XY network of six spins with a mode that stretches one bond and shortens another

With Pauli matrices X, Y, Z, and no cut-off on the quanta, whose energy is the unit,
H = h + a†a + gV(a + a†), g = 0.3,
h = 0.5(X₁X₂ + Y₁Y₂ + X₂X₃ + Y₂Y₃ + X₂X₄ + Y₂Y₄ + X₂X₅ + Y₂Y₅ + X₂X₆ + Y₂Y₆ + X₃X₄ + Y₃Y₄ + X₅X₆ + Y₅Y₆),
V = X₂X₄ + Y₂Y₄ − X₂X₅ − Y₂Y₅.
Enclose the lowest energy E.

Bounds, which may include a small safety margin, are rounded outwards (lower ones down, upper ones up). Gaps come from the printed numbers.

h has the lowest level −3.000. With |A|² = A†A, dropping |a + gV|² leaves h − 0.09V² ≥ −3.423, where
V² = 4 − 2(Z₂Z₄ + Z₂Z₅ + X₄X₅ + Y₄Y₅).
The bound ignores the commutators
C = [h, V] = i(X₁Z₂Y₄ − Y₁Z₂X₄ − X₁Z₂Y₅ + Y₁Z₂X₅ − X₂Y₃Z₄ + Y₂X₃Z₄ + Z₂X₃Y₄ − Z₂Y₃X₄ − Z₂X₃Y₅ + Z₂Y₃X₅ − Z₂X₄Y₆ + Z₂Y₄X₆ + X₂Z₅Y₆ − Y₂Z₅X₆ + Z₂X₅Y₆ − Z₂Y₅X₆) − 2i(Z₂X₄Y₅ − Z₂Y₄X₅),
D = [V, C] = −4(X₁X₂ + Y₁Y₂ + X₂X₃ + Y₂Y₃ + X₂X₄ + Y₂Y₄ + X₂X₅ + Y₂Y₅ + X₂X₆ + Y₂Y₆) − 2(X₃X₄ + Y₃Y₄ + X₅X₆ + Y₅Y₆) + 4(X₁X₂Y₄Y₅ + Y₁Y₂X₄X₅ + X₂X₃Y₄Y₅ + Y₂Y₃X₄X₅ + X₂Y₄Y₅X₆ + Y₂X₄X₅Y₆) − 2(X₁Y₂X₄Y₅ + X₁Y₂Y₄X₅ + Y₁X₂X₄Y₅ + Y₁X₂Y₄X₅ + X₂Y₃X₄Y₅ + X₂Y₃Y₄X₅ + Y₂X₃X₄Y₅ + Y₂X₃Y₄X₅ − Z₂X₃Z₄X₅ − Z₂Y₃Z₄Y₅ + X₂X₄Y₅Y₆ + X₂Y₄X₅Y₆ + Y₂X₄Y₅X₆ + Y₂Y₄X₅X₆ − Z₂X₄Z₅X₆ − Z₂Y₄Z₅Y₆),
C†C = 24 + 4(X₁X₃ + Y₁Y₃ + X₁X₄ + Y₁Y₄ + X₁X₅ + Y₁Y₅ + X₁X₆ + Y₁Y₆ + X₃X₄ + Y₃Y₄ + X₃X₅ + Y₃Y₅ + X₃X₆ + Y₃Y₆ + X₄X₆ + Y₄Y₆ + X₅X₆ + Y₅Y₆) − 2(Z₁Z₄ + Z₁Z₅ + Z₂Z₃ − X₂X₄ − Y₂Y₄ − X₂X₅ − Y₂Y₅ + Z₂Z₆ + Z₃Z₄ + Z₃Z₅ + Z₄Z₆ + Z₅Z₆) − 6(X₄X₅ + Y₄Y₅) − 8Z₄Z₅ + 2(X₁X₂X₃X₄ + X₁Y₂Y₃X₄ + Y₁X₂X₃Y₄ + Y₁Y₂Y₃Y₄ + X₁X₂X₅X₆ + X₁Y₂X₅Y₆ + Y₁X₂Y₅X₆ + Y₁Y₂Y₅Y₆ + X₁Y₃X₄Y₅ + X₁Y₃Y₄X₅ + Y₁X₃X₄Y₅ + Y₁X₃Y₄X₅ + X₁X₄Y₅Y₆ + X₁Y₄X₅Y₆ + Y₁X₄Y₅X₆ + Y₁Y₄X₅X₆ − X₂Z₃Z₄X₅ − Y₂Z₃Z₄Y₅ + X₂X₃X₄X₆ + X₂X₃Y₄Y₆ + Y₂Y₃X₄X₆ + Y₂Y₃Y₄Y₆ + X₂X₃X₅X₆ + X₂Y₃Y₅X₆ + Y₂X₃X₅Y₆ + Y₂Y₃Y₅Y₆ − X₂X₄Z₅Z₆ − Y₂Y₄Z₅Z₆ + X₃X₄Y₅Y₆ + X₃Y₄X₅Y₆ − X₃Z₄Z₅X₆ + Y₃X₄Y₅X₆ + Y₃Y₄X₅X₆ − Y₃Z₄Z₅Y₆) − 4(X₁X₃Y₄Y₅ + Y₁Y₃X₄X₅ + X₁Y₄Y₅X₆ + Y₁X₄X₅Y₆ − X₂X₃X₄X₅ − X₂X₃Y₄Y₅ − Y₂Y₃X₄X₅ − Y₂Y₃Y₄Y₅ − X₂X₄X₅X₆ − X₂Y₄Y₅X₆ − Y₂X₄X₅Y₆ − Y₂Y₄Y₅Y₆ + X₃Y₄Y₅X₆ + Y₃X₄X₅Y₆).

Eigenstates have ⟨[H, Va]⟩ = ⟨(C − V)a − gV²⟩ = 0. Adding cg times this and its adjoint turns the square into |a + g(1 − c)V − gcC|², and leaves h − g²[(1 + c²)V² − c(1 − c)D + c²C†C]. Its lowest level, a lower bound on E for any c, is at least −3.308 at c = 0.1, −3.285 at 0.15, −3.282 at 0.2, −3.301 at 0.25 and −3.342 at 0.3 (near the best of eleven values tried, 30 ms in all). For c = 0.2 the operator is
h − 0.0936V² + 0.0144D − 0.0036C†C.

The adiabatic bound works with the coordinate q = (a + a†)/2 instead. The zero-point energy of an oscillator of frequency κ gives a†a ≥ (1 − κ²)q² − (1 − κ)/2, and what is left can be minimized at each q. The lowest level of h + 0.6qV is concave in q, so it lies above its chords, and its slope is at most 1.74 in size. At q = 0, ±0.2, …, ±1.2 it is at least −3.001, −3.039, −3.149, −3.321, −3.538, −3.786, −4.055. With κ = 0.5 the worst piece is −2.67 − 1.085q + 0.75q² − 0.25, at q ≈ 0.723, so E ≥ −3.313. A finer and wider grid gives −3.309 at κ = 0.5, and a coherent state at q = 0 gives E ≤ −2.999.

Ritz gives −3.140 with 1 quantum, −3.1710 with 2 and −3.17905 with 4. From below, E ≥ x if every 64×64 pivot Fₙ = h + n − x − (n + 1)g²VFₙ₊₁⁻¹V is positive, where a completed square shows Fₙ ≥ n/2 for large n. With that and Ritz at 16 quanta, E is in [−3.1792229, −3.1792228] (0.1 s). Relative to the shift from h's level (≈ 0.179) the gaps are 136% (square), 57% (commutator) and 73% (adiabatic).

uncertified means | h | V² | D | C†C
lowest level at c = 0 | −2.95 | 5.30 | 18.52 | 27.24
at c = 0.2 | −2.94 | 5.21 | 16.36 | 23.61
Ritz state, with ⟨a†a⟩ ≈ 0.14 | −2.85 | 4.97 | 15.23 | 25.07

As g varies, with the lower bounds on the left:
g | square | commutator (c) | adiabatic (κ) | E | coherent state
0.075 | −3.023 | −3.015 (0.2) | −3.016 (0.97) | [−3.009, −3.008] | −2.999
0.15 | −3.095 | −3.061 (0.2) | −3.065 (0.88) | [−3.037, −3.036] | −2.999
0.225 | −3.224 | −3.146 (0.2) | −3.154 (0.7) | [−3.090, −3.089] | −2.999
0.3 | −3.423 | −3.282 (0.2) | −3.309 (0.5) | [−3.180, −3.179] | −2.999
0.45 | −4.079 | −3.795 (0.15) | −3.949 (0.2) | [−3.603, −3.602] | −3.494
0.6 | −5.128 | −4.816 (0.1) | −5.061 (0.1) | [−4.608, −4.607] | −4.583